Weighted cluster bounds for the Hubbard model with exchange on the chain at n = 1

Spin-½ electrons move on an infinite one-dimensional lattice. The bonds are j–(j+1). Each site has two bonds.

  H = Σ_bonds [−t T_ij + J S_i·S_j] + Σ_sites (U/2) q_i²,

with T_ij = Σ_σ (c†_iσ c_jσ + h.c.), q_i = n_i − 1 and S_i the spin at i. Here t = 1, J = 2 and U = 5. There is n = 1 electron per site, and e is the ground-state energy per site. How well do clusters of 2 to 8 sites bound e from below?

Bounds are rounded outwards (lower ones down, upper ones up), and levels are rounded down unless marked “about”. Unless stated otherwise, gaps and percentages come from the printed numbers.

Single bonds. Sharing each site's terms equally among its bonds writes H as a sum of two-site operators h.
  1 per cell: h = −T_12 + 2 S_1·S_2 + 1.25(q_1² + q_2²). Its covalent and even ionic singlets form [[−1.5, −2], [−2, 2.5]]. With N = 0 to 4 electrons the lowest levels are 2.5, 0.25, 0.5 − 2√2 ≥ −2.3285, 0.25 and 2.5.
The minima add, so e ≥ −2.3285.

Upper bounds come from trial states. Uncorrelated sites, filled at random so as to minimize just the on-site terms, have energy 0. A Hartree–Fock state in a doubled cell (local spins up to 0.44, hardly any net spin) gives e ≤ −0.8489. Matrix-product states of bond dimension 16, 40 and 100 give e ≤ −1.2369, −1.2377 and −1.2378. A gap is the distance from a lower bound to −1.2378, relative to the energy 1.2378 gained over the uncorrelated sites.

Anderson's clusters. Averaging a ground state over the lattice's symmetries keeps its energy and gives equivalent terms equal means. So if a cluster operator h has the same total coefficient, for each type of term, as one cell of H, then e = ⟨h⟩, which is at least the lowest level λ of h over all sectors of particle number and Sᶻ. Particle–hole symmetry makes a chemical potential unnecessary. A cluster's means refer to the lowest state of h, or to a mixture if there are several. The table gives the lower bound on e when each total is shared equally, and when the shares are optimized.
row | sites | bonds | largest sector | equal weights | optimized | gap | seconds
(a) | 0 1 2 | 2 | 9 | −1.4988 | −1.4146 | 14% | <0.1
(b) | 0 1 2 3 | 3 | 36 | −1.5718 | −1.3968 | 13% | <0.1
(c) | 0 1 2 3 4 | 4 | 100 | −1.3991 | −1.2996 | 5.0% | 0.2
(d) | 0 1 2 3 4 5 | 5 | 400 | −1.4321 | −1.2985 | 4.9% | 0.4
(e) | 0 1 2 3 4 5 6 | 6 | 1225 | −1.3554 | −1.2706 | 2.6% | 1
(f) | 0 1 2 3 4 5 6 7 | 7 | 4900 | −1.3744 | −1.2704 | 2.6% | 11
With equal weights (b), (d) and (f) each lose to some smaller cluster. Optimized, (c) with 5 sites beats every equal-weight row.

Number the sites as listed, from 1. Row (a) has bonds 12 23. Its optimized weights round to
  h = −(T_12 + T_23)/2 + 2(S_1·S_2 + S_2·S_3)/2 − 0.33(q_1² + q_3²)/2 + 2.83 q_2².
With 0, 1, 2, … electrons the lowest levels are about 2.50, −0.49, −1.416, −1.415, −1.416, −0.49, 2.50. The proved minimum gives e ≥ −1.4159. A separate certificate, not shown, has less rounded coefficients, and its own minimum over all particle numbers gives −1.4146.

Row (c) has bonds 12 23 34 45. Its optimized weights round to
  h = −0.29(T_12 + T_45)/2 − 0.71(T_23 + T_34)/2 + 0.69(S_1·S_2 + S_4·S_5)/2 + 1.31(S_2·S_3 + S_3·S_4)/2 − 0.16(q_1² + q_5²)/2 + 1.51(q_2² + q_4²)/2 + 1.15 q_3².
The levels are about 2.50, 1.00, −0.37, −1.13, −1.299, −1.300, −1.299, −1.13, −0.37, 1.00, 2.50. The proved minimum gives e ≥ −1.2996.

Row (d) has bonds 12 23 34 45 56. Its optimized weights round to
  h = −0.17(T_12 + T_56)/2 − 0.5(T_23 + T_45)/2 − 0.33 T_34 + 0.33(S_1·S_2 + S_5·S_6)/2 + (S_2·S_3 + S_4·S_5)/2 + 0.67 S_3·S_4 − 0.07(q_1² + q_6²)/2 + 0.86(q_2² + q_5²)/2 + 1.71(q_3² + q_4²)/2.
The levels are about 2.50, 1.24, −0.04, −0.61, −1.275, −1.265, −1.298, −1.265, −1.275, −0.61, −0.04, 1.24, 2.50. The proved minimum gives e ≥ −1.2985.

Row (e) has bonds 12 23 34 45 56 67. In its certificate, h is the sum over rows of the coefficient times the average of the operators.
operators | equal share | mean at equal shares (uncertified) | optimized coefficient, rounded
T_ij, total −1:
  T_12, T_67 | 1/3 | 0.95 | −0.13
  T_23, T_56 | 1/3 | 0.58 | −0.36
  T_34, T_45 | 1/3 | 0.74 | −0.51
q_i², total 2.5:
  q_1², q_7² | 2/7 | 0.07 | −0.08
  q_2², q_6² | 2/7 | 0.11 | 0.62
  q_3², q_5² | 2/7 | 0.09 | 1.22
  q_4² | 1/7 | 0.10 | 0.74
S_i·S_j, total 2:
  S_1·S_2, S_6·S_7 | 1/3 | −0.55 | 0.3
  S_2·S_3, S_5·S_6 | 1/3 | −0.29 | 0.7
  S_3·S_4, S_4·S_5 | 1/3 | −0.40 | 1
The levels are about 2.50, 1.44, 0.38, −0.29, −0.84, −1.21, −1.272, −1.271, −1.272, −1.21, −0.84, −0.29, 0.38, 1.44, 2.50. The proved minimum gives e ≥ −1.2723. A separate certificate with less rounded coefficients gives −1.2706. Equal weights let ⟨T_12⟩ exceed ⟨T_23⟩ by 0.37, and the optimum brings both to about 0.67.

Reweighting (e) gains 0.0848, or 72% of its gap at equal weights. By the unrounded bounds of separate runs, reweighting only S_i·S_j gives 50% of that gain, only q_i² gives 32% and only T_ij gives 16%. Reweighting all but S_i·S_j gives 78%, all but q_i² gives 59% and all but T_ij gives 86%.

The gap 0.0328 of (e) splits among the terms of H by the difference of their uncertified means:
term | coefficient per site | mean in the bound | in the best trial state | part of the gap
T_ij | −1 | 0.6738 | 0.6595 | 0.014
q_i² | 2.5 | 0.0854 | 0.0838 | −0.004
S_i·S_j | 2 | −0.4052 | −0.3939 | 0.023

Result: −1.2704 ≤ e ≤ −1.2378, a gap of 2.6%. The lower bound comes from row (f), by a separate certificate that is not shown. The best mean-field energy found, −0.8489, is too high by 0.3889 to 0.4215.